Rydberg blockade on a king's graph with vacancies (12 atoms), at detuning Δ = 2

12 atoms sit on a square grid of spacing 1 (dots are empty):
  1  2  .  3  4
  5  6  7  8  .
  9 10 11  . 12
A radius of 1.6 blockades 24 pairs: 1–2, 1–5, 1–6, 2–5, 2–6, 2–7, 3–4, 3–7, 3–8, 4–8, 5–6, 5–9, 5–10, 6–7, 6–9, 6–10, 6–11, 7–8, 7–10, 7–11, 8–11, 8–12, 9–10, 10–11. No such pair may be doubly excited. In units of half the Rabi frequency, H = −Σ σˣᵢ − Δk on the allowed configurations, where k counts excited atoms and Δ = 2. Bound the lowest energy E₀.

Bounds, including those on Hψ/ψ, ⟨k⟩ and the cliques' levels, are rounded outwards (lower ones down, upper ones up). Widths come from the printed bounds.

Keeping the blockade only inside the cliques {1,2,5,6}, {3,4,8}, {7,10,11}, {9}, {12} enlarges the space, which can only lower the energy. Each clique is then a superatom whose drive grows as √size, with lowest level −(2 + √(4 + 4×4))/2 > −3.237, −(2 + √(4 + 4×3))/2 = −3 and −(2 + √(4 + 4×1))/2 > −2.415, so E₀ ≥ −3.237 − 2×3 − 2×2.415 = −14.067.

Off-diagonal elements are ≤ 0, so E₀ ≥ min Hψ/ψ for any ψ > 0 (Barta). The N(k) configurations with k excitations leave at most F(k) atoms free to be excited. Take ψ = 1.09ᵏ. Then Hψ/ψ (last column) is lowest for an excited set that leaves the most free:
k | N | such a set | its free atoms | F | −k/1.09 − 2k − 1.09F ≥
0 | 1 | {} | {1…12} | 12 | −13.08
1 | 12 | {12} | {1…7,9,10,11} | 10 | −13.82
2 | 42 | {4,12} | {1,2,5,6,7,9,10,11} | 8 | −14.56
3 | 52 | {1,4,12} | {7,9,10,11} | 4 | −13.12
4 | 27 | {1,4,9,12} | {7,11} | 2 | −13.85
5 | 5 | {1,3,9,11,12} | {} | 0 | −14.59
So this ψ gives E₀ ≥ −14.59. From above, ψ = 2.2ᵏ weights the rows by N×4.84ᵏ ≈ 1, 58.1, 984, 5896, 14,816, 13,280. The unrounded weights give ⟨k⟩ ≥ 4.1495, so E₀ ≤ −(2 + 2/2.2)⟨k⟩ ≤ −12.07.

Now let ψ be any function of k. Barta gives E₀ ≥ −13.87 if every ratio r(k) = ψ(k+1)/ψ(k) has F(k)r(k) ≤ 13.87 − 2k − k/r(k−1). Rounding each down:
  r(0) = 13.87/12 → 1.155
  r(1) = (13.87 − 2 − 1/1.155)/10 → 1.1
  r(2) = (13.87 − 4 − 2/1.1)/8 → 1.006
  r(3) = (13.87 − 6 − 3/1.006)/4 → 1.221
  r(4) = (13.87 − 8 − 4/1.221)/2 → 1.296
and finally 13.87 − 10 − 5/1.296 ≈ 0.012 ≥ 0. This is a tridiagonal eigenproblem with squared off-diagonals (k+1)F(k) = 12, 20, 24, 16, 10. Rayleigh's upper bound replaces F(k) by its mean (k+1)N(k+1)/N(k), giving 12, 2²×42/12 ≈ 14.0, 3²×52/42 ≈ 11.1, 4²×27/52 ≈ 8.31, 5²×5/27 ≈ 4.63.

Or each excited atom brings its own factor:
atoms | neighbours | factor | true occupation ≈
12 | 12: {8} | 2.15 | 0.85
4 | 4: {3,8} | 1.37 | 0.49
1 | 1: {2,5,6} | 1.34 | 0.48
3 | 3: {4,7,8} | 1.37 | 0.30
9 | 9: {5,6,10} | 1.87 | 0.83
2 | 2: {1,5,6,7} | 1.34 | 0.30
11 | 11: {6,7,8,10} | 1.34 | 0.74
5 | 5: {1,2,6,9,10} | 0.31 | 0.004
8 | 8: {3,4,7,11,12} | 0.31 | 0.0002
10 | 10: {5,6,7,9,11} | 0.31 | 0.004
7 | 7: {2,3,6,8,10,11} | 1.34 | 0.08
6 | 6: {1,2,5,7,9,10,11} | 0.17 | 0.0002
Of the 139 configurations, none is worse than the first of these three:
  {2,9,11,12} excited, {3,4} free: −8 − 2/1.34 − 1/1.87 − 1/2.15 − 2×1.37 ≥ −13.233
  {1,9,11,12} excited, {3,4} free: −8 − 2/1.34 − 1/1.87 − 1/2.15 − 2×1.37 ≥ −13.233
  {12} excited, {1…7,9,10,11} free: −2 − 1/2.15 − 4×1.34 − 2×1.37 − 2×0.31 − 0.17 − 1.87 ≥ −13.226
So E₀ ≥ −13.233, against −14.59 with one factor.

Barta's and Rayleigh's bounds, each optimized separately, with parameters counted after symmetry and widths relative to the 2.794 that driving provably gains below −10:
  ψ(k), from the two tridiagonal eigenvalues (5 parameters): [−13.8648, −12.0968], 63%
  a factor per excited atom (12 parameters, 0.1 s): [−13.2195, −12.7759], 16%
  × a function of k (16 parameters): [−13.0922, −12.7766], 11%
  × a factor per free atom (24 parameters, 0.2 s): [−12.8823, −12.7921], 3.2%
  × pair factors at distance 2 in the blockade graph (43 parameters, 0.2 s): [−12.8217, −12.7934], 1.0%
  eigenvector (all 139 configurations): [−12.7941, −12.7940]

Eigenvectors also give E₀ ≥ −11.7925 at Δ = 1.75 and −13.829 at 2.25. By concavity in Δ, the ground state's ⟨k⟩ lies between 4(12.794 − 11.7925) = 4.006 and 4(13.829 − 12.794) = 4.14.